How much charge puts NeLi¹²⁺'s 4fφ level at −50/9?

An electron in ℝ³ has H = −½Δ − λ(10/r_A + 3/r_B) in atomic units, with A and B fixed 0.3 apart. 4fφ is the lowest level with axial angular momentum 3. We enclose the coupling λ at which its energy is −50/9.

Bounds are rounded outwards (lower ones down, upper ones up), and the denominator ⟨P·WP⟩ is rounded down. Gaps come from the printed bounds.

Put ξ = (r_A+r_B)/0.3, η = (r_B−r_A)/0.3 and ψ = (x+iy)³e^(−0.5ξ)P(ξ,η), with AB along z. Times 2r_Ar_B, the equation becomes LP = λWP, with W = 3.9ξ + 2.1η ≥ 1.8 and
LP = −(ξ²−1)(P_ξξ − P_ξ) − 8ξ(P_ξ − 0.5P) − (1−η²)(P_ηη − 0.25P) + 8ηP_η.
L is symmetric for the weight [(ξ²−1)(1−η²)]³e^(−ξ), under which ξ and η are independent, with ⟨ξ⟩ = 266/37, ⟨ξ²⟩ = 2165/37, ⟨η²⟩ = 1/9, ⟨η⁴⟩ = 1/33, ⟨η⁶⟩ = 5/429 and ⟨η⁸⟩ = 7/1287.

λ is the lowest eigenvalue of this problem, and Temple's bound needs a floor ρ under the second. The values of 1/λ are the eigenvalues of the attraction relative to −½Δ + 50/9. For one charge Z they are (3/10)Z times 1/4 (once), 1/5, 1/6, …, from hydrogen's levels at m = 3. By Weyl's inequality, the sum's second is at most A's second plus B's first. So 1/λ₂ ≤ (3)(1/5) + (9/10)(1/4), and ρ = 40/33 will do. Adding the two top ones already gives λ ≥ 40/39.

L acts as
L(1) = 0.25 + 4ξ − 0.25η²,
L(η) = 8.25η + 4ξη − 0.25η³,
L(η²) = −2 + 18.25η² + 4ξη² − 0.25η⁴,
so P = 18 + 5η + η² has LP = 2.5 + 72ξ + 41.25η + 20ξη + 13.75η² + 4ξη² − 1.25η³ − 0.25η⁴ and WP = 70.2ξ + 37.8η + 19.5ξη + 10.5η² + 3.9ξη² + 2.1η³.
Then ⟨P·LP⟩/⟨P·WP⟩ ≈ 9608.7500/9317.7796, the mean, is between 1.031227 and 1.031228, so λ ≤ 1.031228. The residual f = LP − 1.03WP is
2.5 − 0.306ξ + 2.316η − 0.085ξη + 2.935η² − 0.017ξη² − 3.413η³ − 0.25η⁴.
Averaged over η, f² is about 8.3396 − 1.7635ξ + 0.095604ξ², and its exact coefficients give ⟨f²⟩ ≤ 1.26. The variance is at most ⟨f²/W⟩/⟨P·WP⟩, and W ≥ 1.8 puts that under 1.26/(1.8×9317.7796) ≤ 7.52×10⁻⁵. Temple's bound, mean − variance/(ρ − mean), is λ ≥ 1.031227 − 7.52×10⁻⁵/(40/33 − 1.031228) ≥ 1.03081.

Goerisch's device recovers what W ≥ 1.8 wastes: for any polynomial w, ⟨f²/W⟩ ≤ 2⟨fw⟩ − ⟨Ww²⟩ + ⟨(f−Ww)²⟩/1.8. From 0.700 at w = 0, the best w of degrees (0,1) in ξ and η gives 0.630 (λ ≥ 1.030853), (1,2) gives 0.185 (λ ≥ 1.031117), (1,4) gives 0.163 (λ ≥ 1.031130), (2,6) gives 0.0906 (λ ≥ 1.031173) and (4,8) gives 0.0675 (λ ≥ 1.031186).

At w = 0, dropping any term but the 18 from 18 + 5η + η² leaves [0.972, 1.034] without 5η and [1.0294, 1.0313] without η².

Lehmann's method maximizes Temple's bound over all P of given degrees in ξ and η, still with ρ = 40/33. The small w has the same degrees as P, and the large w, which the gap refers to, one more in ξ and two more in η. Each row raises whichever degree turns out to help more.
degrees | λ ≥ (small w) | λ ≥ (large w) | λ ≤ | gap/λ | time
(0,0) | 0.9748 | 1.0277 | 1.0336 | 0.57% | 2 ms
(0,1) | 1.02972 | 1.03104 | 1.03126 | 0.021% | 3 ms
(0,2) | 1.030906 | 1.031143 | 1.031227 | 0.0081% | 4 ms
(1,2) | 1.031145 | 1.031192 | 1.031213 | 0.0020% | 10 ms
(2,2) | 1.0311874 | 1.0312046 | 1.0312112 | 0.00064% | 20 ms
(3,2) | 1.0311975 | 1.0312082 | 1.0312110 | 0.00027% | 40 ms
(4,2) | 1.0312004 | 1.0312094 | 1.0312110 | 0.00016% | 60 ms
(4,3) | 1.03120912 | 1.03121004 | 1.03121082 | 7.6×10⁻⁵% | 0.1 s
(5,3) | 1.03121011 | 1.03121047 | 1.03121080 | 3.2×10⁻⁵% | 0.2 s

By scaling, charges 10 and 3 at the distance 0.3λ have the energy (−50/9)/λ². By the virial theorem, distance times energy falls as they part, so NeLi¹²⁺ at 0.3 has 4fφ above (−50/9)/1.03121 ≥ −5.388.